Rabi model with a Stark term: which of two sectors lies lower

A doublet (σz = ±1, σ₊ = σ₋† = |↑⟩⟨↓|) couples to an untruncated oscillator a. In units of a's quantum,
H = a†a + 0.5σz − 0.5σz a†a + 1.5(a + a†)(σ₊ + σ₋).
E₁ is the lowest energy among the states that H connects to |0,↓⟩ (no quanta), and E₂ the same for |0,↑⟩. Enclose E₂ − E₁.

Bounds are rounded outwards (lower ones down, upper ones up), and pivots are rounded down. Gaps come from the printed numbers.

First sector. aσ₊ annihilates |0,↓⟩, and a†σ₊ and a†σ₋ alternately generate |0,↓⟩, |1,↑⟩, |2,↓⟩, |3,↑⟩, |4,↓⟩, …. In this chain d(n) = ⟨n|H|n⟩ and β(n) = ⟨n−1|H|n⟩², counting sites from 0.
|2j,↓⟩: d(2j) = 2j − 0.5 + 0.5(2j) = 3j − 0.5, β(2j) = 2.25(2j).
|2j+1,↑⟩: d(2j+1) = (2j+1) + 0.5 − 0.5(2j+1) = j + 1, β(2j+1) = 2.25(2j+1).
Thus d = −0.5, 1, 2.5, 2, 5.5, 3, 8.5, 4, … and β = 0, 2.25, 4.5, 6.75, 9, 11.25, 13.5, 15.75, ….

Second sector. aσ₋ annihilates |0,↑⟩, and a†σ₋ and a†σ₊ alternately generate |0,↑⟩, |1,↓⟩, |2,↑⟩, |3,↓⟩, |4,↑⟩, ….
|2j,↑⟩: d(2j) = 2j + 0.5 − 0.5(2j) = j + 0.5, β(2j) = 2.25(2j).
|2j+1,↓⟩: d(2j+1) = (2j+1) − 0.5 + 0.5(2j+1) = 3j + 1, β(2j+1) = 2.25(2j+1).
Thus d = 0.5, 1, 1.5, 4, 2.5, 7, 3.5, 10, … and β = 0, 2.25, 4.5, 6.75, 9, 11.25, 13.5, 15.75, ….

In the first sector, ψ = (37, −46, 47, −50, 32, −30, 15, −13, 5, −4, 1, −1) has Σψ² = 10555 and Σdψ² = −684.5 + 2116 + 5522.5 + 5000 + 5632 + 2700 + 1912.5 + 676 + 287.5 + 80 + 14.5 + 6 = 23262.5, and the links subtract 2(Σ|ψ(n−1)ψ(n)|√β(n)) ≥ 48163, so ⟨H⟩ ≤ (23262.5 − 48163)/10555 ≤ −2.359. For any weight q > 0, a link can lower the energy by at most qψ(n)² + (β/q)ψ(n−1)², by a completed square. So H ≥ diag R, with R(n) = d(n) − q(n) − β(n+1)/q(n+1) and q(0) = 0. In the second sector, q(2j) = 0.4(2j) and q(2j+1) = 0.9(2j+1) give
R(2j) = j + 0.5 − 0.4(2j) − 2.5 = 0.2j − 2,
R(2j+1) = 3j + 1 − 0.9(2j+1) − 5.625 = 1.2j − 5.525.
Beyond site 11, R(n) ≥ R(12) = −0.8 ≥ x = −2.332, so there the pivots of H − x, eliminated inwards by p(n) = d(n) − x − β(n+1)/p(n+1), are at least q(n). From q(12) = 4.8, rounding down:
p(11): 18.332 − 27/4.8 → 12.707
p(10): 7.832 − 24.75/12.707 → 5.884
p(9): 15.332 − 22.5/5.884 → 11.508
p(8): 6.832 − 20.25/11.508 → 5.072
p(7): 12.332 − 18/5.072 → 8.783
p(6): 5.832 − 15.75/8.783 → 4.038
p(5): 9.332 − 13.5/4.038 → 5.988
p(4): 4.832 − 11.25/5.988 → 2.953
p(3): 6.332 − 9/2.953 → 3.284
p(2): 3.832 − 6.75/3.284 → 1.776
p(1): 3.332 − 4.5/1.776 → 0.798
p(0): 2.832 − 2.25/0.798 → 0.012
All are positive, so E₂ ≥ −2.332 > −2.359 ≥ E₁.

Conversely, for E₂, ψ = (22, −42, 50, −40, 40, −22, 20, −9, 8, −3, 2, −1) has Σψ² = 8991 and Σdψ² = 242 + 1764 + 3750 + 6400 + 4000 + 3388 + 1400 + 810 + 288 + 117 + 22 + 16 = 22197, and the links subtract 2(Σ|ψ(n−1)ψ(n)|√β(n)) ≥ 43142.8, so ⟨H⟩ ≤ (22197 − 43142.8)/8991 ≤ −2.329. For E₁, q(2j) = 0.75(2j) and q(2j+1) = 0.4(2j+1) give
R(2j) = 3j − 0.5 − 0.75(2j) − 5.625 = 1.5j − 6.125,
R(2j+1) = j + 1 − 0.4(2j+1) − 3 = 0.2j − 2.4.
Beyond site 11, R(n) ≥ R(13) = −1.2 ≥ x = −2.361, and from q(12) = 9:
p(11): 8.361 − 27/9 → 5.361
p(10): 16.861 − 24.75/5.361 → 12.244
p(9): 7.361 − 22.5/12.244 → 5.523
p(8): 13.861 − 20.25/5.523 → 10.194
p(7): 6.361 − 18/10.194 → 4.595
p(6): 10.861 − 15.75/4.595 → 7.433
p(5): 5.361 − 13.5/7.433 → 3.544
p(4): 7.861 − 11.25/3.544 → 4.686
p(3): 4.361 − 9/4.686 → 2.44
p(2): 4.861 − 6.75/2.44 → 2.094
p(1): 3.361 − 4.5/2.094 → 1.212
p(0): 1.861 − 2.25/1.212 → 0.004
Hence 0.027 ≤ E₂ − E₁ ≤ −2.329 + 2.361 = 0.032.

With more digits, and the two gaps' sum relative to the splitting of about 0.0290:
last site kept | E₁ | E₂ | both gaps/splitting | decided | time
1 | [−4.63, −1.42] | [−5.04, −0.77] | 258 | no | 6 ms
3 | [−3.13, −2.03] | [−3.43, −1.91] | 90 | no | 6 ms
7 | [−2.396, −2.343] | [−2.364, −2.310] | 3.7 | no | 7 ms
11 | [−2.36005, −2.35966] | [−2.33095, −2.33060] | 0.026 | yes | 7 ms
15 | [−2.35982018, −2.35981943] | [−2.33079228, −2.33079160] | 4.9e-5 | yes | 8 ms
So 0.0290271 ≤ E₂ − E₁ ≤ 0.0290286 from the last row, against 1 without the coupling. The last row's upper states have ⟨a†a⟩ ≈ 2.41 and ⟨σz⟩ ≈ 0.082, against ⟨a†a⟩ ≈ 2.68 and ⟨σz⟩ ≈ 0.130 (uncertified).

With the couplings scaled by λ:
λ | E₂ − E₁
0.25 | [0.825, 0.826]
0.5 | [0.475, 0.476]
0.75 | [0.171, 0.172]
1 | [0.0290, 0.0291]
1.25 | [0.00232, 0.00233]
1.5 | [0.0000958, 0.0000959]
2 | [0.0000000231, 0.0000000244]